Lower bounds from smaller clusters, for t K⁺ K⁻ π⁻

Four point charges move in continuous three-dimensional space, with H = Σ pᵢ²/2mᵢ + Σᵢ<ⱼ qᵢqⱼ/rᵢⱼ and ħ = 1. Particles 1 to 4 are t, K⁺, K⁻, π⁻, with charges +1, +1, −1, −1 and masses 26.58, 4.672, 4.672, 1.321 in muon masses, so that energies are in muonic hartree. Only Coulomb forces act, and nothing decays. E is the bottom of the spectrum, at zero total momentum. Labels such as 13 name groups of particles. Bound E by splitting H.

Bounds are rounded outwards (lower ones down, upper ones up), with each ν in the sums over pairs rounded down. Gaps, and percentages of them, come from the printed numbers.

If H is split into pieces, E is at least the sum of their ground energies. An attraction −g/r with kinetic energy νk²/2, where the momentum k is conjugate to the separation, has the ground energy −g²/(2ν). An isolated pair has ν = 1/mᵢ + 1/mⱼ:
attracting pairs | g | ν | energy alone
13 | 1 | 1/26.58 + 1/4.672 | −1.987
14 | 1 | 1/26.58 + 1/1.321 | −0.6292
23 | 1 | 1/4.672 + 1/4.672 | −1.168
24 | 1 | 1/4.672 + 1/1.321 | −0.5149

Drop the repulsions (12, 34) and divide each particle's kinetic energy equally among its attractions. Rounded down, the pairs get ν₁₃ = 0.1258; ν₁₄ = 0.3973; ν₂₃ = 0.2140; ν₂₄ = 0.4855, so E ≥ −½[1/0.1258 + 1/0.3973 + 1/0.2140 + 1/0.4855] ≥ −8.5994. Better, particle 1 gives all to 13; 2 gives all to 23; 3 gives 0.91 to 13 and 0.09 to 23; 4 gives 0.5 to 14 and 0.5 to 24. Then ν₁₃ = 0.2323; ν₁₄ = ν₂₄ = 0.3785; ν₂₃ = 0.2333, and E ≥ −½[1/0.2323 + 2 × 1/0.3785 + 1/0.2333] ≥ −6.9376.

At zero total momentum p₁ can be eliminated, and any combination Σcₙpₙ with cⱼ − cᵢ = 1 (and c₁ = 0) is conjugate to the separation of i and j. A semidefinite program picks
k₁₃ = 0.42p₂ + p₃ + 0.21p₄, ν₁₃ = 0.224
k₁₄ = 0.14p₂ + 0.05p₃ + p₄, ν₁₄ = 0.479
k₂₃ = −0.72p₂ + 0.28p₃ − 0.2p₄, ν₂₃ = 0.324
k₂₄ = −0.25p₂ − 0.04p₃ + 0.75p₄, ν₂₄ = 0.513
To three decimals, Σνk² is 0.249p₂² + 0.251p₃² + 0.79p₄² + 0.074p₂·p₃ + 0.075p₂·p₄ + 0.075p₃·p₄, and twice the kinetic energy is 0.252p₂² + 0.252p₃² + 0.795p₄² + 0.075p₂·p₃ + 0.075p₂·p₄ + 0.075p₃·p₄. Unrounded, the latter minus the former is positive semidefinite. So E ≥ −½[1/0.224 + 1/0.479 + 1/0.324 + 1/0.513] ≥ −5.7939.

A triple can also keep part of a repulsion. Each takes a positive part of the kinetic form, which fixes its three ν (rounded here, with their shares of the isolated values; the rest of each is spent in triples that lack that pair). Its energy is at least inf (hφ)/φ for its Hamiltonian h and any φ > 0 (Barta). Here log φ is a polynomial of 255 terms in compactified distances, and Bernstein expansions verify the infimum. With optimized shares:
134: potential −0.44/r₁₃ − 0.76/r₁₄ + 0.69/r₃₄, with ν₁₃ = 0.1089 (43%), ν₁₄ = 0.3184 (40%), ν₃₄ = 0.2233 (23%). Its pair 14 alone would have −0.9070, and the triple is above −0.91491.
234: potential −0.23/r₂₃ − 0.54/r₂₄ + 0.31/r₃₄, with ν₂₃ = 0.1275 (30%), ν₂₄ = 0.4229 (44%), ν₃₄ = 0.1204 (12%). Its pair 24 alone would have −0.3448, and the triple is above −0.34826.
123: potential −0.56/r₁₃ − 0.77/r₂₃ + 0.8/r₁₂, with ν₁₃ = 0.1422 (57%), ν₂₃ = 0.2688 (63%), ν₁₂ = 0.0404 (16%). Its pair 23 alone would have −1.103, and the triple is above −1.11272.
124: potential −0.24/r₁₄ − 0.46/r₂₄ + 0.2/r₁₂, with ν₁₄ = 0.3317 (42%), ν₂₄ = 0.4258 (44%), ν₁₂ = 0.0087 (3.5%). Its pair 24 alone would have −0.2485, and the triple is above −0.28230.
So E ≥ −0.91491 − 0.34826 − 1.11272 − 0.28230 ≥ −2.6582.

Alternatively, keep all six forces. At each distance R of its nuclei, a hydrogen molecule's electrons lie above the clamped curve W(R), which includes 1/R and is bounded below separately. Let −ε(s) be the resulting lower bound on the nuclear motion sk²/2 + W, so that ε(0) = 1.1746. Let 3 and 4 play the molecule's electrons, with an inverse mass of at least a = 0.214, and keep only the relative motion of 1 and 2, whose inverse masses, rounded down, add up to ν = 0.25162. Scaling gives s = ν/a ≥ 1.1, and E ≥ −ε/a = −1.0118/0.214 ≥ −4.7281. Better, give a share θ of the whole potential to this molecule, with a = 0.214, and the rest to a second, of opposite charges, in which 1 and 2 play the electrons, with inverse mass b = 0.03762. What is left lets the nuclei vibrate with s = (0.25162 − 2b)/a ≥ 0.82 and (0.971 − 2a)/b ≥ 14. So E ≥ −1.0118θ²/a − 1.0118(1 − θ)²/b, whose maximum, near θ = 0.850, is at least −4.0212. The value ε = 1.0118 isn't set by the well, but is all that is proved about W beyond R = 170.

From above, the separately calculated fragments 13 + 24 give E ≤ −2.5016, which 200 correlated Gaussians don't improve. Relative to that energy:
pieces | E ≥ | gap | seconds
pairs, equal shares | −8.5994 | 244% | –
pairs, tuned shares | −6.9376 | 177% | –
pairs, mixed momenta | −5.7939 | 132% | 0.03
triples | −2.6582 | 6.3% | 76
one hydrogen molecule | −4.7281 | 89% | –
two hydrogen molecules | −4.0212 | 61% | –
Thus −2.6582 ≤ E ≤ −2.5016, from the row for triples. Triples close 95% of the gap that pairs leave.

The rest is uncertified. The triples' own trial energies add up to −2.6351, so up to about 15% of their gap comes from bounding them, and the rest from the splitting. With the repulsions dropped, the best triples would give about −5.60. The last column is the loss, relative to |E|, of the best splitting without that triple and its copies.
triple | loss without it
134 | 18%
234 | 8.2%
123 | 45%
124 | 5.9%